The two lowest ²S° levels of Fe²³⁺, by Lehmann's method

Fe²³⁺ has three electrons around a clamped point nucleus of charge Z = 26. In the continuum, H = Σᵢ(pᵢ²/2 − 26/rᵢ) + Σᵢ<ⱼ 1/rᵢⱼ hartree. The sector ²S° has spin 1/2, L = 0 and odd parity, with multiplets at E₁ ≤ E₂ ≤ …. Enclose E₁ and E₂.

Bounds and ranges are rounded outwards (lower ends down, upper ends up), with c and η rounded up. Gaps and the last table's ranges come from the printed numbers.

For a large nuclear charge Z, first-order perturbation theory gives:
order as Z → ∞ | configuration | energy | at Z = 26
1 | 2p²3p | −(11/36)Z² + 0.3340Z | −197.87
2 | 2p²4p | −(9/32)Z² + 0.2688Z | −183.14
3 | 2p²5p | −(27/100)Z² + 0.2340Z | −176.44

Lehmann's method needs a proved count of the ²S° levels below some ρ. Bazley's inequality 1/r₁₂ ≥ P(P r₁₂ P)⁻¹P gives solvable Hamiltonians below H, where P projects on pairs from a set of hydrogenic and compact Slater-type orbitals. All omitted orbitals of each l are lowered to the first of them (marked ≥) and feel no repulsion, so the lowest state that uses one is infinitely degenerate, and caps every bound.
orbitals | states | cap (core + omitted orbitals) | E₁ ≥ | E₂ ≥ | E₃ ≥
no repulsion | – | – | −206.556 | −190.125 | −182.52
2p–5p | 20 | ³Pᵉ + ≥6p at −174.591 | −198.745 | −183.916 | −177.200
2p–5p + 5 compact | 76 | ³Pᵉ + ≥6p at −174.271 | −198.251 | −183.428 | −176.744
2p–6p + 14 compact | 377 | ³Pᵉ + ≥7p at −171.705 | −198.055 | −183.305 | −176.579
2p–8p + 25 compact | 1654 | ³Pᵉ + ≥9p at −168.962 | −198.029 | −183.271 | −176.548

From above, 450 Gaussians exp(−Σ aᵢⱼ rᵢ·rⱼ) times u·(v × w), with u, v and w linear in the rᵢ, projected on ²S°, give E₁ ≤ −198.0098081 and E₂ ≤ −183.249654. E₁ and E₂ are at least 14 apart; E₂ and E₃ are at least 6.7 apart. So exactly two levels lie below ρ = −176.548.

If (H − x)(H − ρ)/(H + c) is negative on a j-dimensional trial space, with H + c > 0, at least j levels lie between x and ρ. For normalized Ritz vectors ψᵢ with values Uᵢ, the inverse is needed only on Rᵢ = (H − Uᵢ)ψᵢ, and only from above (Goerisch). Split H into kinetic and potential energy, T + V. In this sector H ≥ −198.029, so a dilation gives 0.75T + V ≥ −198.029/0.75. Hence H + c ≥ 0.25(T + 40) for c = 274.1 ≥ 0.25 × 40 + 198.029/0.75. Heat kernels then give a matrix η ≥ ⟨Rᵢ,(T + 40)⁻¹Rⱼ⟩. As (ρ + c)/0.25 ≤ 391, level i loses about 391ηᵢᵢ/(ρ − Uᵢ) while that is well below the spacings. Otherwise a higher vector's loss can drag down the levels beneath it. The proved bounds solve the whole 2×2 problem, in ball arithmetic.
10 Gaussians (0.8 s):
  U₁ = −197.345, ‖R₁‖² = 841, η₁₁ = 0.460, proved E₁ ≥ −210.4
  U₂ = −182.459, ‖R₂‖² = 884, η₂₂ = 0.602, proved E₂ ≥ −205.0
30 Gaussians (3.5 s):
  U₁ = −197.983, ‖R₁‖² = 90.4, loss ≈ 391 × 0.0216/21.4 = 0.39, proved E₁ ≥ −198.375
  U₂ = −183.213, ‖R₂‖² = 103, loss ≈ 391 × 0.0291/6.67 = 1.7, proved E₂ ≥ −184.89
80 Gaussians (10 s):
  U₁ = −198.0090, ‖R₁‖² = 9.77, loss ≈ 391 × 6.52×10⁻⁴/21.5 = 0.012, proved E₁ ≥ −198.0210
  U₂ = −183.2485, ‖R₂‖² = 11.1, loss ≈ 391 × 0.00104/6.70 = 0.061, proved E₂ ≥ −183.3090
200 Gaussians (41 s):
  U₁ = −198.009788, ‖R₁‖² = 0.721, loss ≈ 391 × 2.10×10⁻⁵/21.5 = 3.8×10⁻⁴, proved E₁ ≥ −198.010171
  U₂ = −183.24962, ‖R₂‖² = 0.756, loss ≈ 391 × 3.01×10⁻⁵/6.70 = 0.0018, proved E₂ ≥ −183.25138
450 Gaussians (210 s):
  U₁ = −198.0098081, ‖R₁‖² = 0.0931, loss ≈ 391 × 1.51×10⁻⁶/21.5 = 2.7×10⁻⁵, proved E₁ ≥ −198.0098356
  U₂ = −183.249654, ‖R₂‖² = 0.0930, loss ≈ 391 × 2.10×10⁻⁶/6.70 = 1.2×10⁻⁴, proved E₂ ≥ −183.249777

Lower bounds with 450 Gaussians, and gaps relative to binding energies of about 33.2 and 18.5:
method | E₁ | E₂
comparison Hamiltonian | −198.029 (0.058%) | −183.271 (0.12%)
Lehmann without the weight 1/(H + c) | −198.01415 (0.013%) | −183.2636 (0.075%)
one vector, ρ = the next comparison level | −198.0098451 (0.00011%) | −183.249777 (0.00066%)
one vector, ρ = the bound just proved for the level above | −198.0098451 (0.00011%) | −183.249777 (0.00066%)
both vectors together | −198.0098356 (0.000083%) | −183.249777 (0.00066%)
For E₁, moving ρ from −183.271 to −176.548 by including the higher vector narrows the gap by a factor of 1.3.

Only a core of unnatural parity couples with a free electron to S°. The ²S° continuum starts at the lowest ³Pᵉ level of Fe²⁴⁺, which a separate calculation puts in [−164.773702, −164.773699]. The best enclosures follow, with each binding energy also written as 288/ν². The last two columns are the trial states', and uncertified.
i | Eᵢ | Eᵢ − E₁ | binding | ν | ⟨Σrᵢ⟩ | repulsion
1 | [−198.0098356, −198.0098081] | 0 | [33.236106, 33.236137] | [2.9436825, 2.9436840] | 0.894 | 8.408
2 | [−183.249777, −183.249654] | [14.76003, 14.76019] | [18.47595, 18.47608] | [3.948128, 3.948143] | 1.33 | 6.762